Lowest level of a polyomino of 14 squares with free, repulsive and attractive walls

· · · A B ·
C D E F G H
I J K L · ·
· · M N · ·

In the union of these 14 unit squares, a particle has the energy ∫|∇ψ|² + ∮αψ², so that ∂ψ/∂n + αψ = 0 on the boundary. Here α = −1.5 along the bottom of IJ, the left of A and the top of H; α = 1 along the left of M, the bottom of GH and the right of H; and α = 0 (free, or Neumann) on every other wall. Bound the lowest eigenvalue λ, in the continuum, and decide its sign. Also bound s = ∫ψ² over the walls with α = −1.5, for the normalized ground state.

Bounds are rounded outwards (lower ones down, upper ones up). Gaps and the bounds on s come from the printed numbers.

A constant ψ gives λ ≤ (1×4 − 1.5×4)/14 = −1/7. Along a straight run of squares, the energy per unit probability is at least the lowest level of an interval with the same length and end coefficients.

direction | runs | length | α at the ends | level ≥
along x | AB | 2 | −1.5, 0 | −2.272
along x | CDEFGH | 6 | 0, 1 | 0.050
along x | IJKL | 4 | 0, 0 | 0
along x | MN | 2 | 0, 1 | 0.289
along y | AFLN | 4 | 0, 0 | 0
along y | BG | 2 | 0, 1 | 0.289
along y | CI, DJ | 2 | −1.5, 0 | −2.272
along y | EKM | 3 | 0, 0 | 0
along y | H | 1 | −1.5, 1 | −2.341

No square's two runs are cheaper than H's, so slicing gives λ ≥ −2.291.

From above, try a piecewise bilinear ψ with these corner values:

 ·  ·  ·  1  0  0  ·
 2  2  1  1  0  0  0
 4  3  2  1  0  0  0
19 15  3  0  0  ·  ·
 ·  ·  0  1  0  ·  ·

Summed over A to N, ∫|∇ψ|² = (6 + 0 + 16 + 12 + 4 + 6 + 0 + 0 + 1140 + 628 + 28 + 4 + 28 + 4)/6 = 938/3 and ∫ψ² = (12 + 0 + 280 + 150 + 58 + 12 + 0 + 0 + 4350 + 1474 + 94 + 4 + 46 + 4)/36 = 1621/9. The integral of ψ² is 1153/3 where α = −1.5 and 3 where α = 1. So λ ≤ −4695/3242 ≤ −1.448.

Hersch's method gives each shared edge its own number p, and adds p∫ψ² over that edge to the energy on one side and −p∫ψ² on the other, which changes nothing in total. Each square then separates into intervals with these Robin coefficients at their ends (α at walls), and λ is at least the lowest square's level. The table gives each interval's two coefficients and its ground state, with rounded constants and coordinates measured within the square, and adds up the exact levels, each rounded down.

square | x ends: ground state | y ends: ground state | level ≥
A | (−1.5, 1.28): cosh(1.51(1−x) + 1.2) | (0.47, 0): cos(0.636(1−y)) | −2.287 + 0.404 = −1.883
B | (−1.28, 0): cosh(1.43(1−x)) | (0.21, 0): cos(0.443(1−y)) | −2.057 + 0.196 = −1.861
C | (0, 0.42): cos(0.606x) | (−1.35, 0): cosh(1.49(1−y)) | 0.367 − 2.231 = −1.864
D | (−0.42, 0.65): sinh(0.200(1−x) + 0.32) | (−1.18, 0): cosh(1.35(1−y)) | −0.040 − 1.823 = −1.863
E | (−0.65, 1.16): sinh(0.457(1−x) + 0.42) | (−1.11, 0): cosh(1.29(1−y)) | −0.209 − 1.668 = −1.877
F | (−1.16, 1.42): sinh(1.13(1−x) + 1.1) | (−0.05, −0.47): cosh(0.772y − 0.065) | −1.285 − 0.596 = −1.881
G | (−1.42, 0.21): cosh(1.53(1−x) + 0.14) | (1, −0.21): cos(0.675y − 0.98) | −2.328 + 0.456 = −1.872
H | (−0.21, 1): cos(0.675x + 0.30) | (1, −1.5): cosh(1.53y + 0.78) | 0.456 − 2.341 = −1.885
I | (0, 0.45): cos(0.624x) | (−1.5, 1.35): cosh(1.51(1−y) + 1.4) | 0.389 − 2.275 = −1.886
J | (−0.45, 2.02): sin(0.655(1−x) + 0.31) | (−1.5, 1.18): cosh(1.52(1−y) + 1.0) | 0.429 − 2.305 = −1.876
K | (−2.02, 1.25): cosh(2.04(1−x) + 0.71) | (1.84, 1.11): cos(1.51y − 0.88) | −4.148 + 2.293 = −1.855
L | (−1.25, 0): cosh(1.41(1−x)) | (0.06, 0.05): cos(0.330y − 0.18) | −1.985 + 0.108 = −1.877
M | (1, 1.18): cos(1.35x − 0.64) | (0, −1.84): cosh(1.92y) | 1.831 − 3.690 = −1.859
N | (−1.18, 0): cosh(1.35(1−x)) | (0, −0.06): cosh(0.247y) | −1.823 − 0.062 = −1.885

Hence λ ≥ −1.886, set by I. Subdividing tightens this. Each row below uses the optimal p on its grid for the lower bound, and Rayleigh–Ritz with piecewise biquadratic functions for the upper one. The best trial state's kinetic energy is 2.40. Graded parts grow as 1:3:5:… from both ends.

parts per side | numbers p | functions | lower | upper | gap/kinetic energy | time
1 | 18 | 77 | −1.881 | −1.812 | 2.9% | 10 ms
2 equal | 92 | 265 | −1.861 | −1.833 | 1.2% | 20 ms
4 graded | 408 | 977 | −1.8468 | −1.8393 | 0.31% | 50 ms
8 graded | 1712 | 3745 | −1.8425 | −1.8404 | 0.088% | 0.2 s
16 graded | 7008 | 14657 | −1.84116 | −1.84065 | 0.021% | 1.0 s

The attraction pulls λ below zero, which the constant trial state is the first to prove.

If α = −1.5 is changed to β, the old ground state shows that the new level is at most −1.84065 + (β + 1.5)s.

β | lower | upper | hence
−2.25 | −4.5798 | −4.5787 | s ≤ 3.66
−1.65 | −2.2920 | −2.2910 | s ≤ 3.01
−1.35 | −1.4420 | −1.4411 | s ≥ 2.65
−0.75 | −0.36408 | −0.36354 | s ≥ 1.96

The best biquadratic trial state has s = 2.83, with 99.9% along the bottom of IJ, 0.1% along the left of A and <0.1% along the top of H.